Band minimum with Rashba spin–orbit coupling and a Zeeman term, in a rectangular lattice with plane group p2mm

A spin-½ particle in the infinite plane has H = p² + 0.5 p₁σy − 0.5 p₂σx + 0.05 σz + V, where p₁ and p₂ are the components of −i∇ along ∇x and across it (on the side of ∇y), and

V = −0.2 C₁ − 0.3 C₂ + 0.2 C₃
C₁ = cos y
C₂ = cos x cos y
C₃ = cos 2y

The coordinates are the phases bᵢ·r of the cell's reciprocal basis, so ∇² = ∂x² + 0.75∂y², with energies in units of ħ²b₁²/2m. Reciprocal vectors G = (h, j) have integer entries, and |G|² = h² + 0.75j². Bound its least energy E₁ over all Bloch vectors.

Bounds are rounded outwards (lower ones down, upper ones up), and squared distances are rounded up. Percentages come from the printed numbers.

Term by term V ≥ −(0.2×1 + 0.3×1 + 0.2×1) = −0.7, and subdividing the cell proves V ≥ v = −0.357. First bound E₀, the least energy of p² + V, whose eigenfunction is positive and so fully symmetric.

function | t = p² | mean square
f₁ = 1 | 0 | 1
f₂ = cos y | 0.75 | 1/2
f₃ = cos x | 1 | 1/2
f₄ = cos x cos y | 1.75 | 1/4
f₅ = cos 2y | 3 | 1/2
f₆ = cos x cos 2y | 4 | 1/4
f₇ = cos 3y | 6.75 | 1/2

C₁f₁ = f₂
C₂f₁ = f₄
C₃f₁ = f₅
Vf₁ = −0.2 f₂ − 0.3 f₄ + 0.2 f₅
C₁f₂ = (1/2) f₁ + (1/2) f₅
C₂f₂ = (1/2) f₃ + (1/2) f₆
C₃f₂ = (1/2) f₂ + (1/2) f₇
Vf₂ = −0.1 f₁ + 0.1 f₂ − 0.15 f₃ − 0.1 f₅ − 0.15 f₆ + 0.1 f₇

Orthogonal to f₁ and f₂, p² + V ≥ t + v ≥ 1 − 0.357 = 0.643. So E = −0.045 is a lower bound if the Schur complement of p² + V − E on f₁ and f₂ is nonnegative. Each other function lowers that by at most the product of its couplings over t + v − E, which leaves [[a, b], [b, c]], with
a = 0.045 − 0.0225/1.438 − 0.02/2.688 ≥ 0.0219
c = 0.4475 − 0.01125/0.688 − 0.005/2.688 − 0.005625/3.688 − 0.005/6.438 ≥ 0.4269
|b| = |−0.1 + 0.01/2.688| ≤ 0.0963
As a > 0 and ac ≥ b², E₀ ≥ −0.045. From above, f₁ + u f₂ has energy (−0.2 u + 0.425 u²)/(1 + 0.5 u²), and u = 0.23 gives E₀ ≤ −0.022. More functions give −0.04027 ≤ E₀ ≤ −0.04026.

Without V the least energy is min [p² − √(0.25 p² + 0.0025)] = −0.0725, so E₁ ≥ −0.4295. Multiplying the minimizing spinor plane wave by that eigenfunction gives E₁ ≤ E₀ − 0.0725 ≤ −0.1127. Completing squares, H = (p₁ + 0.25σy)² + (p₂ − 0.25σx)² − 0.125 + 0.05σz + V. A gauge field, even a matrix one, can't bring the kinetic energy below that of the spinor's modulus, so this diamagnetic inequality gives E₁ ≥ E₀ − 0.125 − 0.05 ≥ −0.2153. Or give a share s of p² to the spin terms and the rest to V, and add the two parts' least energies. These rows include the best of s = 0.1, 0.2, …, 0.9:

s | spin part ≥ | lattice part ≥ | E₁ ≥
0.4 | −0.1603 | −0.0621 | −0.2224
0.6 | −0.1102 | −0.0854 | −0.1956
0.8 | −0.0862 | −0.1363 | −0.2225

V's symmetries, with the spin turned to match and time reversed for each reflection, leave 1/4 of the zone, a quadrilateral with corners Γ = (0, 0), Y = (0, 1/2), X = (1/2, 0) and S = (1/2, 1/2). Keep 82 spinor waves, and use H ≥ p² − 0.5 |p| − 0.407 on the rest, with |p| ≥ |G| − max |k|, in a Schur complement at energy 0.5, to get a lower matrix. Cut the domain into cells, and let μ be the lower matrix's least eigenvalue at k, which is at most the lowest band there. For any point c, μ − |k − c|² is concave in k, so its least value at the corners bounds the whole cell. With rounded entries, eight triangles give E₁ ≥ −0.1379:

corners | μ there | c | squared distance to c | least difference
Γ, (0, 1/4), (1/8, 1/8) | −0.1007, −0.1171, −0.1170 | (0.05, 0.17) | 0.0242, 0.0073, 0.0072 | −0.1249
Γ, (1/4, 0), (1/8, 1/8) | −0.1007, −0.1201, −0.1170 | (0.16, 0.01) | 0.0257, 0.0082, 0.0112 | −0.1283
(0, 1/4), Y, (1/4, 1/4) | −0.1171, −0.0993, −0.1131 | (0.12, 0.33) | 0.0192, 0.0361, 0.0217 | −0.1363
(1/8, 1/8), (0, 1/4), (1/4, 1/4) | −0.1170, −0.1171, −0.1131 | (0.12, 0.25) | 0.0118, 0.0144, 0.0169 | −0.1315
(1/8, 1/8), (1/4, 0), (1/4, 1/4) | −0.1170, −0.1201, −0.1131 | (0.23, 0.11) | 0.0112, 0.0095, 0.0151 | −0.1296
(1/4, 0), X, (1/4, 1/4) | −0.1201, −0.0610, −0.1131 | (0.26, 0.11) | 0.0092, 0.0667, 0.0148 | −0.1293
(1/4, 1/4), Y, S | −0.1131, −0.0993, −0.0132 | (0.16, 0.39) | 0.0228, 0.0347, 0.1247 | −0.1379
(1/4, 1/4), X, S | −0.1131, −0.0610, −0.0132 | (0.32, 0.19) | 0.0076, 0.0595, 0.1045 | −0.1207

Ritz's value at about (0.227, 0), found by the bisection below, gives E₁ ≤ −0.120522. The slack is the distance to the best upper bound, as a share of E₀ − E₁ ≈ 0.0803. Now bisect the worst cell repeatedly, each half keeping its parent's bound if that is better. Here the corner values and distances aren't rounded.

method | E₁ ≥ | slack | time
diamagnetic | −0.2153 | 118% | –
sharing, s = 0.6 | −0.1956 | 93% | –
two triangles | −0.1737 | 66% | 12 ms
eight triangles | −0.1353 | 18% | 70 ms
30 triangles | −0.1220 | 1.8% | 0.3 s
120 triangles | −0.120539 | 0.021% | 1.1 s

So −0.120539 ≤ E₁ ≤ −0.120522. At Γ the band is at least −0.1007, so the minimum isn't there. The spin terms gain between 1.10 and 1.11 times what they do without V. At other couplings:

spin–orbit terms times | E₀ − E₁ | without V | a near-best k
0.5 | [0.0521, 0.0522] | 0.0500 | (0, 0)
1 | [0.0802, 0.0803] | 0.0725 | (0.23, 0)
1.5 | [0.1702, 0.1703] | 0.1451 | (0.22, 0.50)